Exactly solvable pieces for the mixed-spin (5/2, 2) Heisenberg model on the anisotropic kagome lattice, J = (2/3, 1)

Spins 5/2 (A sites) and 2 (B sites) sit on the infinite anisotropic kagome lattice. Its 2D cell has three sites (A, B1, B2), and B1(0,1) is B1 shifted by (0,1) cells. Each cell's six bonds form two symmetry classes:
class 1, J₁ = 2/3: A–B1, A–B1(0,1), A–B2, A–B2(−1,1) (making a connected net)
class 2, J₂ = 1: B1–B2, B1–B2(−1,0) (making chains)
H = Σ J Sᵢ·Sⱼ counts each bond once, with ħ = 1. Bound the ground-state energy per site, e.

Decimal bounds are rounded outwards (lower ones down, upper ones up). Gaps and percentages come from the printed numbers.

Let cₖ be the mean of ⟨S·S⟩ over class k. The classes have 4/3 and 2/3 bonds per site, so e = (8/9)c₁ + (2/3)c₂. An operator inequality on a small piece, averaged over its symmetry copies, constrains c₁ and c₂ in any state. Minimizing e under such constraints gives a lower bound. A piece's sites are numbered as listed, and a sum of spins shares its letter with its quantum number.

Single bonds allow −7 ≤ c₁ ≤ 5 for spins 2 and 5/2 and −6 ≤ c₂ ≤ 4 for spins 2 and 2, so e ≥ −92/9, with the optimum c = (−7, −6).

Stars.
(a) On the four-arm star {A, B1, B2, B1(0,1), B2(−1,1)}, K = S₂+S₃+S₄+S₅ and T = S₁+K give S₁·K = (1/2)T(T+1) − (1/2)K(K+1) − 35/8, with minimum −45/2 at (K, T) = (8, 11/2) (next −20 at (7, 9/2), then −35/2 at (6, 7/2)). Its four bonds of class 1 give 4c₁ ≥ −45/2, which the last optimum's −28 violates.
(b) On the four-arm star {B1, B2, B2(−1,0), A, A(0,−1)}, K = S₂+S₃+S₄+S₅ and T = S₁+K give S₁·K = (1/2)T(T+1) − (1/2)K(K+1) − 3, with minimum −20 at (K, T) = (9, 7) (next −18 at (8, 6), then −16 at (7, 5)). Its bonds 1–4, 1–5 (class 1) and 1–2, 1–3 (class 2) give 2c₁ + 2c₂ ≥ −20, which the last optimum's −26 violates.
By (a) and (b), e = (1/18)(4c₁) + (1/3)(2c₁ + 2c₂) ≥ −5/4 − 20/3 = −95/12, now at c = (−45/8, −35/8).

Simplices.
(c) On the triangle {B1, B2, A}, T = S₁+S₂+S₃ gives S₁·S₂ + S₁·S₃ + S₂·S₃ = (1/2)T(T+1) − 83/8, with minimum −10 at T = 1/2 (next −17/2 at 3/2, then −6 at 5/2). Its bonds 1–3, 2–3 (class 1) and 1–2 (class 2) give 2c₁ + c₂ ≥ −10, which the last optimum's −125/8 violates.
The new optimum also rests on a piece of an earlier kind.
(d) On the two-arm star {B1, B2, B2(−1,0)}, K = S₂+S₃ and T = S₁+K give S₁·K = (1/2)T(T+1) − (1/2)K(K+1) − 3, with minimum −10 at (K, T) = (4, 2) (next −8 at (3, 1), then −7 at (4, 3)). Its two bonds of class 2 give 2c₂ ≥ −10, which the last optimum's −35/4 satisfies.
By (d) and (c), e = (1/9)(2c₂) + (4/9)(2c₁ + c₂) ≥ −10/9 − 40/9 = −50/9, now at c = (−5/2, −5).

Pieces with weighted inner bonds.
(e) On the tailed triangle {B1, B2(−1,0), B2, A}, K = S₃+S₄, L = S₂+K and T = S₁+L give 7S₁·L + 4S₃·S₄ = (7/2)T(T+1) − (7/2)L(L+1) + 2K(K+1) − 101/2, with minimum −89 at (K, L, T) = (5/2, 9/2, 5/2) and (7/2, 11/2, 7/2) (next −85 at (3/2, 7/2, 3/2) and (9/2, 13/2, 9/2)). Its bonds 1–4, 3–4 (class 1) and 1–2, 1–3 (class 2), counted with their weights, give 11c₁ + 14c₂ ≥ −89, which the last optimum's −195/2 violates.
(f) On the bow tie {B1, B2, A, B2(−1,0), A(0,−1)}, K = S₂+S₃, L = S₄+S₅, M = K+L and T = S₁+M give 7S₁·M + 4S₄·S₅ + 4S₂·S₃ = (7/2)T(T+1) − (7/2)M(M+1) + 2L(L+1) + 2K(K+1) − 80, with minimum −108 at (K, L, M, T) = (5/2, 5/2, 5, 3), (5/2, 7/2, 6, 4) and (7/2, 7/2, 7, 5) (next −104), up to swapping like groups of sites. Its bonds 1–3, 1–5, 2–3, 4–5 (class 1) and 1–2, 1–4 (class 2), counted with their weights, give 22c₁ + 14c₂ ≥ −108, which the last optimum's −125 violates.
By (e) and (f), e = (10/693)(11c₁ + 14c₂) + (23/693)(22c₁ + 14c₂) ≥ −890/693 − 276/77 = −482/99, now at c = (−19/11, −5).

Trial states give upper bounds.
Point the spins in a plane, with A at 0°, B1 at 115°, B2 at 245° in every cell. Then c₁ = 5cos 115° and c₂ = 4cos 130°, so e ≤ −3.5924.
Put B2 down and A and B1 up in every cell. Then 2 of 4 and 2 of 2 bonds are antiparallel, so c = (0, −4) and e ≤ −8/3 < −2.6666.
On each antiparallel bond, with i up and j down, now apply exp(−2iθ SˣᵢSʸⱼ), and write s = sin θ, u = cos θ. These gates commute, and a partner of spin S shortens a site's mean spin by u^(2S). Summing 2S over a site's partners gives m = 8 (A, B1) and 18 (B2). With g = uᵐ⁻¹, a gated bond's ⟨S·S⟩ is multiplied by gᵢgⱼ + s(gᵢ + gⱼ), and any other's by u^(2S) for each partner that its ends don't share:
  c₁ = (5/2)u⁸ − (5/2)u²⁴ − (5/2)su⁷ − (5/2)su¹⁷
  c₂ = −4u²⁴ − 4su⁷ − 4su¹⁷
At s = 0.09, c ≈ (−0.2762, −4.3139) and e ≤ −3.1214.
Or isolate the two-arm star {B1(0,1), A, A(0,1)} and the two-arm star {B1, B2, B2(−1,0)}, repeated by (1,1) and (1,−1). Rotation-averaged ground states make all other bonds vanish. On {B1(0,1), A, A(0,1)}, K = S₂+S₃ and T = S₁+K give (2/3)S₁·K = (1/3)T(T+1) − (1/3)K(K+1) − 2, with minimum −8 at (K, T) = (5, 3). On {B1, B2, B2(−1,0)}, the levels are those of (d). So e ≤ (−8 − 10)/6 = −3.

Each row keeps the pieces above it, except in the last column. Gaps run from the exact fractions above to the −3.5924 of the coplanar state, relative to its magnitude.
pieces added | inequalities kept for these pieces (the strongest for each left side) | e ≥ | gap | e ≥ from these and single bonds
single bonds | 4 | −10.2223 | 185% | −10.2223
stars | 5 | −7.9167 | 120% | −7.9167
simplices | 1 | −5.5556 | 55% | −5.7778
pieces with weighted inner bonds | 41 | −4.8687 | 36% | −4.8687
The last column also rests on:
  for simplices, e = (2/9)c₂ + (4/9)(2c₁ + c₂) ≥ −4/3 − 40/9 = −52/9
Of the inequalities kept in all rows together, 41 aren't printed above, as no bound in the table needs them.

So −4.8687 ≤ e ≤ −3.5924. The coplanar state, with c ≈ (−2.1131, −2.5712), leaves slack 29.7591 in (e) and 25.5150 in (f). Multiplied by 10/693 and 23/693, that is 34% and 66% of the gap of 1.2763. With e ≤ −3.5924, the inequalities above force −5.625 ≤ c₁ ≤ −0.291; −5.000 ≤ c₂ ≤ 2.112.

Varying J₁ alone also uses:
  18c₁ + 10c₂ ≥ −84, from weights 5 (1–2, 1–3, 1–4, 1–5) and 4 (2–3, 4–5) on the bow tie {B1, B2, A, B2(−1,0), A(0,−1)}
  24c₁ + 10c₂ ≥ −105, from weights 6 (1–2, 1–3, 1–4, 1–5) and 5 (2–3, 4–5) on the bow tie {A, B1, B2, B1(0,1), B2(−1,1)}
  32c₁ + 10c₂ ≥ −140, from weights 8 (1–2, 1–3, 1–4, 1–5) and 5 (2–3, 4–5) on the bow tie {A, B1, B2, B1(0,1), B2(−1,1)}
The bound is then a broken line:
J₁ | optimal c | e ≥
0 to 11/14 | (−19/11, −5) | −10/3 − (76/33)J₁
11/14 to 9/10 | (−3, −3) | −2 − 4J₁
9/10 to 6/5 | (−7/2, −21/10) | −7/5 − (14/3)J₁
6/5 to 8/5 | (−35/8, 0) | −(35/6)J₁
8/5 to 2 | (−45/8, 4) | 8/3 − (15/2)J₁